Which orbitals need the T2′ condition

Example 1: CH₂=CH···Cl···NH₂ with Cl 1.88 Å from C2 and 2.93 Å from N (doublet), in the valence orbitals of 6-31G

The reacting complex CH₂=CH···Cl···NH₂, with Cl 1.88 Å from C2 and 2.93 Å from N, in a straight line. Its nuclei are fixed at these points, in Å:
Cl −0.013 0.181 0.215
C2 0.031 0.404 −1.652
C3 −0.021 −0.62 −2.477
H4 0.102 1.42 −2.005
H5 0.004 −0.492 −3.547
H6 −0.092 −1.636 −2.124
N −0.082 −0.165 3.123
H8 −0.029 0.755 3.544
H9 0.752 −0.673 3.392
We keep 25 electrons in 21 localized ROHF/6-31G valence orbitals of the doublet, freeze 16 core electrons and leave out everything beyond the span of the intrinsic atomic orbitals (built on a minimal ANO-RCC basis). Filled in Hartree–Fock: 1 = s(Cl), 2 = p(Cl), 3 = p′(Cl), 4 = σ(Cl–C2), 5 = σ(C2–C3), 6 = π(C2–C3), 7 = σ(C2–H4), 8 = σ(C3–H5), 9 = σ(C3–H6), 10 = sp(N), 11 = σ(N–H8), 12 = σ(N–H9). Half filled: 13 = p(N). Empty: 14 = σ*(Cl–C2), 15 = σ*(C2–C3), 16 = π*(C2–C3), 17 = σ*(C2–H4), 18 = σ*(C3–H5), 19 = σ*(C3–H6), 20 = σ*(N–H8), 21 = σ*(N–H9).

H is the Hamiltonian in these orbitals, defined by its integrals rounded to doubles, and E₀ is its lowest doublet energy, in this finite basis and not the continuum. Energies are in millihartree, measured from the Hartree–Fock energy, rounded to −592.40630 hartree. Hartree–Fock means the solution that our iterations reach, which need not be the lowest. Bounds are proved, rounding errors included, and other numbers are only computed. The bounds are rounded outwards, and the windows between them come from the printed numbers, as do percentages. A solve can stop short of its optimum, usually by under 0.1 millihartree, so two solves of the same program can differ slightly.

A lower bound L comes from a semidefinite program that writes H − L as a sum of squares, plus terms that vanish at this electron number and spin. The P, Q and G conditions supply the squares O†O in which O is a sum of terms a_p a_q (P), of terms a†_p a†_q (Q), or of terms a†_p a_q and a constant (G). The T2′ condition supplies (C + u)†(C + u) + (C + v)(C + v)†, whose three-body parts cancel. Here C is a sum of cubic terms a†_p a_q a_r, and u and v are sums of single annihilators. We take the state with S_z = S, and use the terms of T2′ that change S_z by ½. The dual program minimizes the energy over one- and two-electron density matrices that give the vanishing terms a zero mean and no allowed square a negative one. No real state need have these relaxed density matrices. A square's mean is a quadratic form in its coefficients, so each condition says that this form's matrix has no negative eigenvalue. To write it, we normal-order the terms with respect to Hartree–Fock, and count distinct products of spin-orbital operators as orthonormal.

An upper bound comes from a trial state, for which we try two or more choices of orbitals and starting point, suggested by a rough solve with T2′, and keep the most promising. Apart from the bound, we compute the state's second-order perturbation correction, from a random sample of its terms if there are too many to sum.

A selected-CI trial state of about 1 million determinants in localized orbitals gives E₀ ≤ −201.8, and second-order perturbation theory would lower its energy by 0.09. P, Q and G give E₀ ≥ −254.3, so the window between the bounds is 52.5 wide.

The whole T2′ matrix has rows for 21³ = 9261 index triples pqr. It gives E₀ ≥ −203.2, a window of 1.4. To see which orbitals it needs, we now allow only the triples with at least one index in a set A, and let u and v range over all orbitals. Each round tries adding each group of orbitals to A, and keeps the change that gains most. We stop once we have 94% of the whole matrix's gain or 70% of its triples, or when only one group is left. A group's change in occupation is the sum of |occupation − Hartree–Fock occupation| over its orbitals.
group | orbitals | change in occupation in the trial state | in the relaxed density matrices of P, Q and G
filled(Cl) | 1–3 | 0.009 | 0.016
σ(Cl–C2) | 4, 14 | 0.089 | 0.114
σ(C2–C3) | 5, 15 | 0.039 | 0.056
π(C2–C3) | 6, 16 | 0.169 | 0.212
σ(C2–H4) | 7, 17 | 0.045 | 0.062
C3–H bonds | 8, 9, 18, 19 | 0.088 | 0.121
sp(N) | 10 | 0.005 | 0.017
N–H bonds | 11, 12, 20, 21 | 0.096 | 0.105
p(N) | 13 | 0.000 | 0.012

Before trying a change, we find the lowest and the fifth-lowest eigenvalue of the enlarged T2′ matrix at the present relaxed density matrices, in thousandths. A negative eigenvalue is a violation, and any above −0.05 is shown as 0. We also find the excess pair energy: how much lower the relaxed density matrices put the mean of H's double excitations ij → ab, from occupied to empty orbitals, than the trial state does. It counts the excitations whose four indices would contain an allowed triple for the first time. We leave it out where it is negligible for every change, and altogether if the relaxed one-electron density matrix, with either none or all of the triples, is far from the trial state's.

Round 1, with A empty.
change | new triples | lowest eigenvalue | fifth | excess pair energy
filled(Cl) | 3429 | −2.3 | −1.9 | 2.1
σ(Cl–C2) | 2402 | −21.2 | −14.8 | 16.9
σ(C2–C3) | 2402 | −20.7 | −12.9 | 22.6
π(C2–C3) | 2402 | −36.0 | −19.3 | 16.9
σ(C2–H4) | 2402 | −18.0 | −14.4 | 15.4
C3–H bonds | 4348 | −22.6 | −18.9 | 23.8
sp(N) | 1261 | −6.8 | −3.2 | 2.5
N–H bonds | 4348 | −20.4 | −17.8 | 5.4
p(N) | 1261 | −8.0 | −4.5 | 0.4
Gains (here and below, from the unrounded bounds), largest first: C3–H bonds 21.0, π(C2–C3) 19.8, σ(C2–C3) 18.0, σ(C2–H4) 12.2, σ(Cl–C2) 10.5, N–H bonds 6.5, sp(N) 2.0, p(N) 1.8, filled(Cl) 1.7.
We add C3–H bonds, which allows 21³ − 17³ = 4348 triples and gives E₀ ≥ −233.3, a window of 31.5.

Round 2, with A = {8, 9, 18, 19}.
change | new triples | lowest eigenvalue | fifth | excess pair energy
filled(Cl) | 2169 | −2.1 | −1.6 | 1.7
σ(Cl–C2) | 1538 | −18.6 | −11.3 | 10.9
σ(C2–C3) | 1538 | −12.1 | −8.6 | 11.1
π(C2–C3) | 1538 | −21.9 | −13.7 | 7.8
σ(C2–H4) | 1538 | −15.6 | −11.1 | 10.5
sp(N) | 817 | −6.1 | −3.2 | 2.4
N–H bonds | 2716 | −16.5 | −14.0 | 5.3
p(N) | 817 | −6.8 | −3.9 | 0.4
Gains, largest first: σ(C2–C3) 11.5, π(C2–C3) 10.9, σ(C2–H4) 10.1, σ(Cl–C2) 9.4, N–H bonds 6.4, filled(Cl) 2.1, sp(N) 2.1, p(N) 1.9.
We add σ(C2–C3), which allows 21³ − 15³ = 5886 triples and gives E₀ ≥ −221.8, a window of 20.0.

Round 3, with A = {5, 8, 9, 15, 18, 19}.
change | new triples | lowest eigenvalue | fifth | excess pair energy
filled(Cl) | 1647 | −2.2 | −1.5 | 1.3
σ(Cl–C2) | 1178 | −14.2 | −7.2 | 5.0
π(C2–C3) | 1178 | −10.8 | −7.2 | 3.4
σ(C2–H4) | 1178 | −10.3 | −5.9 | 4.3
sp(N) | 631 | −5.7 | −3.0 | 2.3
N–H bonds | 2044 | −14.0 | −11.9 | 5.2
p(N) | 631 | −5.6 | −3.8 | 0.3
Gains, largest first: σ(Cl–C2) 6.9, σ(C2–H4) 6.8, π(C2–C3) 6.5, N–H bonds 6.2, sp(N) 2.1, filled(Cl) 1.9, p(N) 1.9.
We add σ(Cl–C2), which allows 21³ − 13³ = 7064 triples and gives E₀ ≥ −214.9, a window of 13.1.

So 76% of the triples gain 39.4 of the possible 51.1, or 77%.

Example 2: CH₂=CH···Cl···NH₂ with Cl 2.01 Å from C2 and 2.42 Å from N (doublet), in the valence orbitals of 6-31G

The definitions and methods carry over from above, with every symbol now referring to this example.

The reacting complex CH₂=CH···Cl···NH₂, with Cl 2.01 Å from C2 and 2.42 Å from N, in a straight line. Its nuclei are fixed at these points, in Å:
Cl −0.017 0.162 0.373
C2 0.03 0.4 −1.622
C3 −0.022 −0.623 −2.448
H4 0.101 1.416 −1.975
H5 0.003 −0.496 −3.518
H6 −0.093 −1.639 −2.095
N −0.073 −0.124 2.775
H8 −0.021 0.796 3.196
H9 0.761 −0.632 3.044
We keep 25 electrons in 21 localized ROHF/6-31G valence orbitals of the doublet, freeze 16 core electrons and leave out everything beyond the span of the intrinsic atomic orbitals (built on a minimal ANO-RCC basis). Filled in Hartree–Fock: 1 = s(Cl), 2 = p(Cl), 3 = p′(Cl), 4 = σ(Cl–C2), 5 = σ(C2–C3), 6 = π(C2–C3), 7 = σ(C2–H4), 8 = σ(C3–H5), 9 = σ(C3–H6), 10 = sp(N), 11 = σ(N–H8), 12 = σ(N–H9). Half filled: 13 = p(N). Empty: 14 = σ*(Cl–C2), 15 = σ*(C2–C3), 16 = π*(C2–C3), 17 = σ*(C2–H4), 18 = σ*(C3–H5), 19 = σ*(C3–H6), 20 = σ*(N–H8), 21 = σ*(N–H9).

Energies are in millihartree, measured from the Hartree–Fock energy, rounded to −592.38078 hartree.

A selected-CI trial state of about 500,000 determinants in localized orbitals gives E₀ ≤ −208.8, and second-order perturbation theory would lower its energy by 0.27. P, Q and G give E₀ ≥ −266.5, so the window between the bounds is 57.7 wide.

The whole T2′ matrix has rows for 21³ = 9261 index triples pqr. It gives E₀ ≥ −210.7, a window of 1.9. To see which orbitals it needs, we now allow only the triples with at least two indices in a set A, and let u and v range over all orbitals. Each round tries adding each group of orbitals to A, and also loosening the rule so that a triple needs one index fewer in A, and keeps the change that gains most per new triple.
group | orbitals | change in occupation in the trial state | in the relaxed density matrices of P, Q and G
filled(Cl) | 1–3 | 0.009 | 0.016
σ(Cl–C2) | 4, 14 | 0.124 | 0.163
σ(C2–C3) | 5, 15 | 0.039 | 0.057
π(C2–C3) | 6, 16 | 0.171 | 0.220
σ(C2–H4) | 7, 17 | 0.046 | 0.065
C3–H bonds | 8, 9, 18, 19 | 0.089 | 0.125
sp(N) | 10 | 0.008 | 0.027
N–H bonds | 11, 12, 20, 21 | 0.096 | 0.111
p(N) | 13 | 0.001 | 0.018

We start with π(C2–C3), where the trial state changes the occupations most. That allows 2³ + 3·2²·19 = 236 triples and gives E₀ ≥ −264.4, a window of 55.6.

Round 1, with A = {6, 16}.
change | new triples | lowest eigenvalue | fifth | excess pair energy
filled(Cl) | 1089 | −4.0 | −2.9 | 1.3
σ(Cl–C2) | 644 | −9.3 | −7.9 | 5.9
σ(C2–C3) | 644 | −6.8 | −6.4 | 8.9
σ(C2–H4) | 644 | −8.5 | −7.5 | 5.7
C3–H bonds | 1600 | −16.2 | −12.4 | 13.3
sp(N) | 277 | −2.1 | −1.4 | 2.2
N–H bonds | 1600 | −9.9 | −8.0 | 7.1
p(N) | 277 | −3.6 | −2.1 | 0.2
looser rule | 2166 | −32.2 | −15.9 | 1.0
Gains (here and below, from the unrounded bounds), largest first: looser rule 18.3, C3–H bonds 16.4, σ(C2–C3) 6.3, σ(C2–H4) 6.3, N–H bonds 5.7, σ(Cl–C2) 3.5, filled(Cl) 0.87, p(N) 0.16, sp(N) 0.08.
We add C3–H bonds, which allows 6³ + 3·6²·15 = 1836 triples and gives E₀ ≥ −248.0, a window of 39.2.

Round 2, with A = {6, 8, 9, 16, 18, 19}.
change | new triples | lowest eigenvalue | fifth | excess pair energy
filled(Cl) | 1809 | −2.7 | −2.4 | 1.2
σ(Cl–C2) | 1172 | −10.8 | −7.5 | 6.6
σ(C2–C3) | 1172 | −8.9 | −6.9 | 7.3
σ(C2–H4) | 1172 | −10.1 | −7.8 | 6.3
sp(N) | 565 | −2.8 | −2.2 | 2.2
N–H bonds | 2464 | −13.4 | −11.7 | 7.1
p(N) | 565 | −3.6 | −2.4 | 0.2
looser rule | 4050 | −25.6 | −11.0 | 3.0
Gains, largest first: looser rule 14.3, σ(C2–C3) 9.6, σ(C2–H4) 8.6, σ(Cl–C2) 6.3, N–H bonds 6.0, filled(Cl) 1.4, p(N) 0.60, sp(N) 0.30.
We add σ(C2–C3), which allows 8³ + 3·8²·13 = 3008 triples and gives E₀ ≥ −238.4, a window of 29.6.

Round 3, with A = {5, 6, 8, 9, 15, 16, 18, 19}.
change | new triples | lowest eigenvalue | fifth | excess pair energy
filled(Cl) | 1953 | −2.3 | −1.9 | 1.4
σ(Cl–C2) | 1292 | −11.6 | −7.6 | 5.7
σ(C2–H4) | 1292 | −9.0 | −8.3 | 5.5
sp(N) | 637 | −3.1 | −2.4 | 2.3
N–H bonds | 2608 | −14.4 | −13.0 | 7.0
p(N) | 637 | −4.1 | −2.7 | 0.2
looser rule | 4056 | −19.1 | −11.4 | 3.5
Gains, largest first: looser rule 12.0, σ(C2–H4) 9.9, σ(Cl–C2) 9.2, N–H bonds 6.1, filled(Cl) 1.7, p(N) 0.78, sp(N) 0.45.
We add σ(C2–H4), which allows 10³ + 3·10²·11 = 4300 triples and gives E₀ ≥ −228.4, a window of 19.6.

Round 4, with A = {5–9, 15–19}.
change | new triples | lowest eigenvalue | fifth | excess pair energy
filled(Cl) | 1953 | −2.1 | −1.2 | 1.1
σ(Cl–C2) | 1316 | −8.4 | −6.1 | 2.3
sp(N) | 661 | −2.7 | −1.9 | 2.2
N–H bonds | 2560 | −13.5 | −11.9 | 7.0
p(N) | 661 | −3.7 | −2.5 | 0.2
looser rule | 3630 | −16.1 | −8.5 | 1.0
Gains, largest first: σ(Cl–C2) 7.5, looser rule 6.9, N–H bonds 6.3, filled(Cl) 2.0, p(N) 1.1, sp(N) 0.69.
We add σ(Cl–C2), which allows 12³ + 3·12²·9 = 5616 triples and gives E₀ ≥ −220.9, a window of 12.1.

Round 5, with A = {4–9, 14–19}.
change | new triples | lowest eigenvalue | fifth | excess pair energy
filled(Cl) | 1809 | −1.0 | −0.8 | 0.1
sp(N) | 637 | −4.1 | −2.6 | 2.8
N–H bonds | 2320 | −11.3 | −10.2 | 6.6
p(N) | 637 | −4.8 | −3.3 | 0.5
looser rule | 2916 | −10.1 | −8.4 | 1.4
Gains, largest first: N–H bonds 7.5, looser rule 2.6, p(N) 1.4, sp(N) 0.93, filled(Cl) 0.77.
We add N–H bonds, which allows 16³ + 3·16²·5 = 7936 triples and gives E₀ ≥ −213.3, a window of 4.5.

So 86% of the triples gain 53.2 of the possible 55.8, or 95%.

Example 3: the radical C₃H₂Br (SMILES [CH2]C#CBr) with its C1–H6 bond stretched to 1.60 Å, in the valence orbitals of 6-31G

The definitions and methods carry over from above, with every symbol now referring to this example.

The radical C₃H₂Br (SMILES [CH2]C#CBr, with its heavy atoms numbered from the left), with its C1–H6 bond stretched from 1.07 to 1.60 Å. Its nuclei are fixed at these points, in Å:
C1 0.018 3.18 0
C2 0.014 1.835 0
C3 0.01 0.609 0
Br 0.005 −1.185 0
H5 0.944 3.724 0
H6 −1.357 3.999 0
We keep 21 electrons in 18 localized ROHF/6-31G valence orbitals of the doublet, freeze 34 core electrons and leave out everything beyond the span of the intrinsic atomic orbitals (built on a minimal ANO-RCC basis). Filled in Hartree–Fock: 1 = σ(C1–C2), 2 = σ(C1–H5), 3 = σ(C1–H6), 4 = σ(C2–C3), 5 = πz(C2–C3), 6 = π(C2–C3), 7 = σ(C3–Br), 8 = s(Br), 9 = pz(Br), 10 = p(Br). Half filled: 11 = pz(C1) − pz(C3). Empty: 12 = σ*(C1–C2), 13 = σ*(C1–H5), 14 = σ*(C1–H6), 15 = σ*(C2–C3), 16 = πz*(C2–C3), 17 = πx*(C2–C3), 18 = σ*(C3–Br).

Energies are in millihartree, measured from the Hartree–Fock energy, rounded to −2686.55873 hartree.

A selected-CI trial state of about 500,000 determinants in localized orbitals gives E₀ ≤ −236.5, and second-order perturbation theory would lower its energy by 0.34. P, Q and G give E₀ ≥ −304.6, so the window between the bounds is 68.1 wide.

The whole T2′ matrix has rows for 18³ = 5832 index triples pqr. It gives E₀ ≥ −239.8, a window of 3.3. To see which orbitals it needs, we now allow only the triples with at least one index in a set A, and let u and v range over all orbitals. Each round tries adding each group of orbitals to A, and keeps the change that gains most per new triple.
group | orbitals | change in occupation in the trial state | in the relaxed density matrices of P, Q and G
σ(C1–C2) | 1, 12 | 0.041 | 0.063
σ(C1–H5) | 2, 13 | 0.047 | 0.068
σ(C1–H6) | 3, 14 | 0.181 | 0.221
σ(C2–C3) | 4, 15 | 0.037 | 0.050
πz(C2–C3) | 5, 16 | 0.159 | 0.201
π(C2–C3) | 6 | 0.075 | 0.106
σ(C3–Br) | 7, 18 | 0.066 | 0.094
s(Br) | 8 | 0.005 | 0.007
pz(Br) | 9 | 0.006 | 0.013
p(Br) | 10 | 0.004 | 0.010
mixed(11) | 11 | 0.009 | 0.024
πx(C2–C3) | 17 | 0.075 | 0.098

Round 1, with A empty.
change | new triples | lowest eigenvalue | fifth | excess pair energy
σ(C1–C2) | 1736 | −18.2 | −13.6 | 22.7
σ(C1–H5) | 1736 | −18.5 | −15.8 | 14.4
σ(C1–H6) | 1736 | −28.5 | −21.9 | 15.8
σ(C2–C3) | 1736 | −12.3 | −10.9 | 15.5
πz(C2–C3) | 1736 | −35.6 | −22.9 | 21.7
π(C2–C3) | 919 | −10.5 | −6.9 | 15.0
σ(C3–Br) | 1736 | −20.3 | −14.2 | 11.7
s(Br) | 919 | −2.1 | −1.4 | 1.0
pz(Br) | 919 | −2.6 | −1.7 | 1.2
p(Br) | 919 | −1.7 | −1.4 | 1.6
mixed(11) | 919 | −17.3 | −11.9 | 8.1
πx(C2–C3) | 919 | −11.8 | −7.6 | 19.4
Gains (here and below, from the unrounded bounds), largest first: σ(C1–C2) 19.1, πz(C2–C3) 15.6, σ(C2–C3) 14.4, σ(C1–H5) 12.6, σ(C1–H6) 12.1, σ(C3–Br) 9.5, mixed(11) 4.5, πx(C2–C3) 3.5, π(C2–C3) 3.2, s(Br) 0.78, pz(Br) 0.29, p(Br) 0.25.
We add σ(C1–C2), which allows 18³ − 16³ = 1736 triples and gives E₀ ≥ −285.4, a window of 48.9.

Round 2, with A = {1, 12}.
change | new triples | lowest eigenvalue | fifth | excess pair energy
σ(C1–H5) | 1352 | −16.6 | −10.3 | 5.8
σ(C1–H6) | 1352 | −25.0 | −17.3 | 6.8
σ(C2–C3) | 1352 | −12.0 | −9.7 | 11.0
πz(C2–C3) | 1352 | −25.9 | −15.5 | 14.5
π(C2–C3) | 721 | −11.9 | −5.6 | 11.2
σ(C3–Br) | 1352 | −18.7 | −12.3 | 10.1
s(Br) | 721 | −2.0 | −1.3 | 0.9
pz(Br) | 721 | −1.8 | −1.3 | 1.1
p(Br) | 721 | −1.6 | −1.2 | 1.4
mixed(11) | 721 | −14.0 | −8.2 | 5.1
πx(C2–C3) | 721 | −9.7 | −6.3 | 13.1
Gains, largest first: σ(C2–C3) 14.2, πz(C2–C3) 12.9, σ(C1–H6) 10.8, σ(C1–H5) 9.9, σ(C3–Br) 9.7, mixed(11) 6.2, πx(C2–C3) 5.9, π(C2–C3) 5.5, s(Br) 1.2, pz(Br) 0.68, p(Br) 0.56.
We add σ(C2–C3), which allows 18³ − 14³ = 3088 triples and gives E₀ ≥ −271.3, a window of 34.8.

Round 3, with A = {1, 4, 12, 15}.
change | new triples | lowest eigenvalue | fifth | excess pair energy
σ(C1–H5) | 1016 | −13.2 | −8.7 | 5.2
σ(C1–H6) | 1016 | −20.2 | −14.5 | 5.9
πz(C2–C3) | 1016 | −15.9 | −9.6 | 10.2
π(C2–C3) | 547 | −8.6 | −3.6 | 7.5
σ(C3–Br) | 1016 | −14.8 | −8.2 | 5.4
s(Br) | 547 | −1.4 | −1.0 | 0.6
pz(Br) | 547 | −1.2 | −0.9 | 0.9
p(Br) | 547 | −0.9 | −0.7 | 1.2
mixed(11) | 547 | −11.6 | −6.4 | 4.1
πx(C2–C3) | 547 | −6.3 | −4.0 | 8.9
Gains, largest first: σ(C3–Br) 9.6, σ(C1–H6) 9.4, σ(C1–H5) 8.7, πz(C2–C3) 8.4, mixed(11) 5.2, πx(C2–C3) 4.3, π(C2–C3) 4.1, s(Br) 1.5, pz(Br) 0.73, p(Br) 0.64.
We add mixed(11), which allows 18³ − 13³ = 3635 triples and gives E₀ ≥ −266.0, a window of 29.5.

Round 4, with A = {1, 4, 11, 12, 15}.
change | new triples | lowest eigenvalue | fifth | excess pair energy
σ(C1–H5) | 866 | −11.9 | −7.3 | 3.9
σ(C1–H6) | 866 | −19.2 | −11.4 | 3.9
πz(C2–C3) | 866 | −16.8 | −7.8 | 7.0
π(C2–C3) | 469 | −10.9 | −5.2 | 6.8
σ(C3–Br) | 866 | −13.1 | −6.9 | 4.8
s(Br) | 469 | −1.5 | −0.9 | 0.5
pz(Br) | 469 | −1.4 | −1.0 | 0.9
p(Br) | 469 | −1.1 | −0.8 | 1.1
πx(C2–C3) | 469 | −8.9 | −6.1 | 8.3
Gains, largest first: σ(C1–H6) 9.2, πz(C2–C3) 9.0, σ(C3–Br) 8.3, σ(C1–H5) 7.8, πx(C2–C3) 6.5, π(C2–C3) 6.0, s(Br) 1.5, pz(Br) 0.80, p(Br) 0.78.
We add πx(C2–C3), which allows 18³ − 12³ = 4104 triples and gives E₀ ≥ −259.5, a window of 23.0.

So 70% of the triples gain 45.1 of the possible 64.8, or 70%.

Example 4: the radical C₂H₆N (SMILES [CH2]NC) with its N–H6 bond stretched to 1.30 Å, in 6-31G

The definitions and methods carry over from above, with every symbol now referring to this example.

The radical C₂H₆N (SMILES [CH2]NC, with its heavy atoms numbered from the left), with its N–H6 bond stretched from 1.01 to 1.30 Å. Its nuclei are fixed at these points, in Å:
C1 −0.089 −0.261 −1.25
N 0.145 0.461 −0.087
C3 −0.027 −0.2 1.182
H4 0.246 −1.282 −1.246
H5 −0.029 0.293 −2.168
H6 −0.353 1.661 −0.117
H7 0.498 −1.154 1.153
H8 0.405 0.418 1.969
H9 −1.08 −0.396 1.428
We keep 19 electrons in 36 localized ROHF/6-31G orbitals of the doublet, and freeze 6 core electrons. Filled in Hartree–Fock: 1 = σ(C1–N), 2 = π(C1–N), 3 = σ(C1–H4), 4 = σ(C1–H5), 5 = σ(N–C3), 6 = σ(N–H6), 7 = σ(C3–H7), 8 = σ(C3–H8), 9 = σ(C3–H9). Half filled: 10 = π*(C1–N). Empty: 11 = σ*(C1–N), 12 = σ*(C1–H4), 13 = σ*(C1–H5), 14 = σ*(N–C3), 15 = σ*(N–H6), 16 = σ*(C3–H7), 17 = σ*(C3–H8), 18 = σ*(C3–H9). Outer (empty, and beyond the valence shells): 19–22 = s, px, py, pz on C1; 23–26 = s, px, py, pz on N; 27–30 = s, px, py, pz on C3; 31 = s on H4; 32 = s on H5; 33 = s on H6; 34 = s on H7; 35 = s on H8; 36 = s on H9.

Energies are in millihartree, measured from the Hartree–Fock energy, rounded to −133.50919 hartree.

A selected-CI trial state of about 500,000 determinants in localized orbitals gives E₀ ≤ −321.3, and second-order perturbation theory would lower its energy by 11.1. P, Q and G give E₀ ≥ −445.3, so the window between the bounds is 124.0 wide.

The whole T2′ matrix has rows for 36³ = 46656 index triples pqr. It gives E₀ ≥ −336.1, a window of 14.8. To see which orbitals it needs, we now allow only the triples with all three indices in a set A, and let u and v range over all orbitals. Each round tries adding each group of orbitals to A, and also loosening the rule so that a triple needs one index fewer in A, and keeps the change that gains most per new triple.
group | orbitals | change in occupation in the trial state | in the relaxed density matrices of P, Q and G
σ(C1–N) | 1, 11 | 0.053 | 0.083
π(C1–N) | 2, 10 | 0.043 | 0.134
C1–H bonds | 3, 4, 12, 13 | 0.094 | 0.149
σ(N–C3) | 5, 14 | 0.058 | 0.092
σ(N–H6) | 6, 15 | 0.104 | 0.175
C3–H bonds | 7–9, 16–18 | 0.146 | 0.233
outer(C1) | 19–22 | 0.017 | 0.031
outer(N) | 23–26 | 0.022 | 0.037
outer(C3) | 27–30 | 0.012 | 0.026
outer(H) | 31–36 | 0.014 | 0.029

We start with σ(N–H6) and C3–H bonds, where the trial state changes the occupations most. That allows 8³ = 512 triples and gives E₀ ≥ −444.0, a window of 122.7.

Round 1, with A = {6–9, 15–18}.
change | new triples | lowest eigenvalue | fifth | excess pair energy
σ(C1–N) | 488 | −3.5 | −2.6 | 10.6
π(C1–N) | 488 | −6.1 | −5.1 | 2.8
C1–H bonds | 1216 | −5.6 | −3.7 | 13.2
σ(N–C3) | 488 | −11.9 | −9.6 | 18.8
outer(C1) | 1216 | −0.9 | −0.5 | 1.3
outer(N) | 1216 | −1.9 | −1.6 | 5.9
outer(C3) | 1216 | −3.9 | −2.5 | 7.0
outer(H) | 2232 | −2.7 | −2.1 | 3.6
looser rule | 5376 | −15.4 | −13.3 | 23.7
Gains (here and below, from the unrounded bounds), largest first: looser rule 16.3, σ(N–C3) 6.4, outer(C3) 2.5, outer(H) 1.5, π(C1–N) 1.1, outer(N) 0.66, C1–H bonds 0.55, σ(C1–N) 0.36, outer(C1) 0.16.
We add σ(N–C3), which allows 10³ = 1000 triples and gives E₀ ≥ −437.6, a window of 116.3.

Round 2, with A = {5–9, 14–18}.
change | new triples | lowest eigenvalue | fifth | excess pair energy
σ(C1–N) | 728 | −9.6 | −7.9 | 15.1
π(C1–N) | 728 | −8.9 | −7.6 | 6.8
C1–H bonds | 1744 | −8.1 | −6.1 | 14.5
outer(C1) | 1744 | −1.6 | −1.4 | 1.7
outer(N) | 1744 | −3.5 | −2.8 | 8.3
outer(C3) | 1744 | −4.9 | −4.1 | 7.7
outer(H) | 3096 | −2.9 | −2.4 | 3.8
looser rule | 7800 | −17.5 | −14.6 | 25.8
Gains, largest first: looser rule 27.3, outer(C3) 7.2, σ(C1–N) 4.5, π(C1–N) 4.2, outer(N) 3.5, outer(H) 3.2, C1–H bonds 1.8, outer(C1) 0.67.
We add σ(C1–N), which allows 12³ = 1728 triples and gives E₀ ≥ −433.1, a window of 111.8.

Round 3, with A = {1, 5–9, 11, 14–18}.
change | new triples | lowest eigenvalue | fifth | excess pair energy
π(C1–N) | 1016 | −14.3 | −10.6 | 8.2
C1–H bonds | 2368 | −13.4 | −12.1 | 21.2
outer(C1) | 2368 | −2.3 | −2.0 | 4.5
outer(N) | 2368 | −5.7 | −3.9 | 11.4
outer(C3) | 2368 | −5.1 | −4.4 | 8.1
outer(H) | 4104 | −3.1 | −2.6 | 4.0
looser rule | 10368 | −18.8 | −17.3 | 27.8
Gains, largest first: looser rule 36.4, π(C1–N) 9.8, outer(C3) 8.9, outer(N) 7.7, C1–H bonds 7.3, outer(H) 4.0, outer(C1) 1.7.
We add π(C1–N), which allows 14³ = 2744 triples and gives E₀ ≥ −423.4, a window of 102.1.

Round 4, with A = {1, 2, 5–11, 14–18}.
change | new triples | lowest eigenvalue | fifth | excess pair energy
C1–H bonds | 3088 | −22.9 | −18.7 | 23.1
outer(C1) | 3088 | −4.0 | −3.0 | 6.3
outer(N) | 3088 | −8.1 | −5.7 | 12.2
outer(C3) | 3088 | −5.3 | −4.7 | 8.4
outer(H) | 5256 | −3.3 | −2.7 | 4.3
looser rule | 12936 | −19.3 | −16.4 | 30.6
Gains, largest first: looser rule 47.5, C1–H bonds 16.7, outer(N) 15.2, outer(C3) 11.0, outer(H) 5.3, outer(C1) 4.0.
We add C1–H bonds, which allows 18³ = 5832 triples and gives E₀ ≥ −406.7, a window of 85.4.

Round 5, with A = {1–18}.
change | new triples | lowest eigenvalue | fifth | excess pair energy
outer(C1) | 4816 | −7.0 | −4.9 | 9.3
outer(N) | 4816 | −8.1 | −6.2 | 13.1
outer(C3) | 4816 | −5.3 | −4.7 | 8.6
outer(H) | 7992 | −3.5 | −3.1 | 6.0
looser rule | 17496 | −11.6 | −10.6 | 29.5
Gains, largest first: looser rule 57.8, outer(N) 20.6, outer(C1) 13.9, outer(C3) 12.9, outer(H) 8.9.
We add outer(N), which allows 22³ = 10648 triples and gives E₀ ≥ −386.0, a window of 64.7.

Round 6, with A = {1–18, 23–26}.
change | new triples | lowest eigenvalue | fifth | excess pair energy
outer(C1) | 6928 | −6.8 | −5.0 | 7.8
outer(C3) | 6928 | −5.5 | −5.0 | 7.1
outer(H) | 11304 | −3.6 | −3.1 | 5.7
looser rule | 20328 | −8.2 | −7.3 | 17.8
Gains, largest first: looser rule 41.8, outer(C1) 16.2, outer(C3) 15.4, outer(H) 10.8.
We add outer(C1), which allows 26³ = 17576 triples and gives E₀ ≥ −369.8, a window of 48.5.

Round 7, with A = {1–26}.
change | new triples | lowest eigenvalue | fifth | excess pair energy
outer(C3) | 9424 | −5.4 | −4.8 | 6.5
outer(H) | 15192 | −4.2 | −3.3 | 4.9
looser rule | 20280 | −6.2 | −5.5 | 10.4
Gains, largest first: looser rule 28.3, outer(C3) 16.0, outer(H) 14.1.
We add outer(C3), which allows 30³ = 27000 triples and gives E₀ ≥ −353.8, a window of 32.5.

So 58% of the triples gain 91.5 of the possible 109.2, or 84%.